Deep tunnelling of CF₃ in trifluoroacetaldehyde

The CF₃ group of trifluoroacetaldehyde (SMILES O=CC(F)(F)F) turns about its C–C bond. In cm⁻¹, on 2π-periodic functions,

H = −1.94 d²/dφ² + V, V = 331(1 − cos 3φ)/2 − 3(1 − cos 6φ)/2.

V was fitted to MP2/def2-TZVPP energies along a relaxed scan, and F = 1.94 comes from the reduced moment of inertia; the rounded numbers define H.

The ground state, of energy E₀, has period 2π/3. The lowest level whose state gains a phase exp(2πi/3) over that angle lies higher by δ. Bound δ without subtracting two energies. All claims are about this model, not about experiment.

Bounds on E₀, δ and the integrals M and R are rounded outwards (lower ones down, upper ones up), but the tabulated q± and ψ± to the nearest. Ratios, percentages and bounds on δ come from the printed numbers.

Put θ = 3φ, let ψ be the ground state, and write M = ∫ψ² dθ and R = ∫ψ⁻² dθ over one period. Write the other state as fψ, with f(θ + 2π) = exp(2πi/3)f(θ). Then δ = min 17.46∫ψ²|f′|²/∫ψ²|f|². Over any period f changes by √3|f|, so by Cauchy–Schwarz 3|f|² ≤ R∫ψ²|f′|², and δ ≥ 52.38/(MR). Since 4·3 < 331, V rises all the way from θ = 0 to π, and ψ falls. Now try f = 1 + (exp(2πi/3) − 1)t, with t(θ) = R⁻¹∫₀^θ ψ⁻². It has |f|² = 1 − 3t(1 − t), and ψ²t ≤ θ/R up to π, so ∫ψ²|f|² ≥ M − 3π²/R and δ ≤ 52.38/(MR − 3π²).

A rough E₀ is enough. With c = cos θ, exp(2c) has local energy 92.66 − 130.58c + 72.84c² ≥ 34.1, which is Barta's lower bound. The state cos^8(θ/2) has ⟨c⟩ = 8/9 and energy 17.46·8²/60 + 331/18 − 3·17/(9·10) ≈ 18.62 + 18.39 − 0.57. So 34.1 ≤ E₀ ≤ 36.5.

Start at the barrier top with ψ = 1, ψ′ = 0, and follow ψ″ = qψ, q = (V − E₀)/17.46, into the well. By Sturm's comparison a larger q makes ψ larger. On 8 steps of 22.5°, use q₊ = (max V − 34.1)/17.46 or q₋ = (min V − 36.5)/17.46, with values of ψ± at each step's end:

θ | V | q₋ | q₊ | ψ₋ | ψ₊
180° to 157.5° | 331.0 to 318.0 | 16.12 | 17.00 | 2.52 | 2.62
157.5° to 135° | 318.0 to 281.0 | 14.00 | 16.26 | 10.9 | 12.4
135° to 112.5° | 281.0 to 226.3 | 10.87 | 14.14 | 42.2 | 56.3
112.5° to 90° | 226.3 to 162.5 | 7.216 | 11.01 | 134 | 220
90° to 67.5° | 162.5 to 99.6 | 3.614 | 7.354 | 332 | 706
67.5° to 45° | 99.6 to 47.0 | 0.5999 | 3.752 | 621 | 1770
45° to 22.5° | 47.0 to 12.2 | −1.394 | 0.7373 | 857 | 3350
22.5° to 0° | 12.2 to 0.0 | −2.090 | −1.257 | held | 4710

The first entries are cosh(4.015π/8) and cosh(4.124π/8). ψ₋ is held constant from the step on which it would turn down, since the true ψ keeps rising. Integrating exactly, M ≤ 2∫ψ₊² ≤ 1.99×10⁷ and R ≤ 2∫ψ₋⁻² ≤ 0.500, which already proves δ ≥ 5.26×10⁻⁶ cm⁻¹. The table refines the steps, and its starred rows use 36.304 ≤ E₀ ≤ 36.305, from 11 plane waves and a Schur complement.

steps | M | R | δ | upper/lower | time
8 | [1250000, 1.99×10⁷] | [0.485, 0.500] | [5.26×10⁻⁶, 8.65×10⁻⁵] | 16 | 2 ms
20 | [2960000, 9610000] | [0.4861, 0.4914] | [1.10×10⁻⁵, 3.65×10⁻⁵] | 3.3 | 2 ms
100 | [4540000, 6410000] | [0.4868, 0.4895] | [1.66×10⁻⁵, 2.38×10⁻⁵] | 1.43 | 8 ms
500 | [4930000, 5900000] | [0.4870, 0.4893] | [1.81×10⁻⁵, 2.19×10⁻⁵] | 1.21 | 30 ms
2500 | [5020000, 5800000] | [0.4871, 0.4892] | [1.84×10⁻⁵, 2.15×10⁻⁵] | 1.17 | 200 ms
2500* | [5077000, 5121000] | [0.488970, 0.488994] | [2.091×10⁻⁵, 2.110×10⁻⁵] | 1.0091 | 200 ms
20000* | [5096000, 5101700] | [0.4889805, 0.4889842] | [2.0996×10⁻⁵, 2.1021×10⁻⁵] | 1.0012 | 1.4 s

At 2500 steps the rough E₀ accounts for 94% of ln(upper/lower). In the end E₀ is known to 0.001 cm⁻¹ and δ to 2.5×10⁻⁸, or 0.12% of itself; subtraction would need both levels to 10 digits (uncertified, it gives 2.1008×10⁻⁵). Half a tunnelling period of the CF₃ group in trifluoroacetaldehyde is about 7.9×10⁻⁷ s. Mathieu's deep-well formula 104.76·√(2/π)·s^(3/4)·exp(−4√s), with s = 331/17.46 ≈ 18.9576 and the term −3(1 − cos 6φ)/2 ignored, gives 2.07×10⁻⁵, or 0.986 times the lower bound.

Gaps and ratios use the printed bounds unless stated. Intermediate decimals and uncertified values are each rounded from full precision. The final bounds are the row with 20000 steps, and the worked staircase is the first row.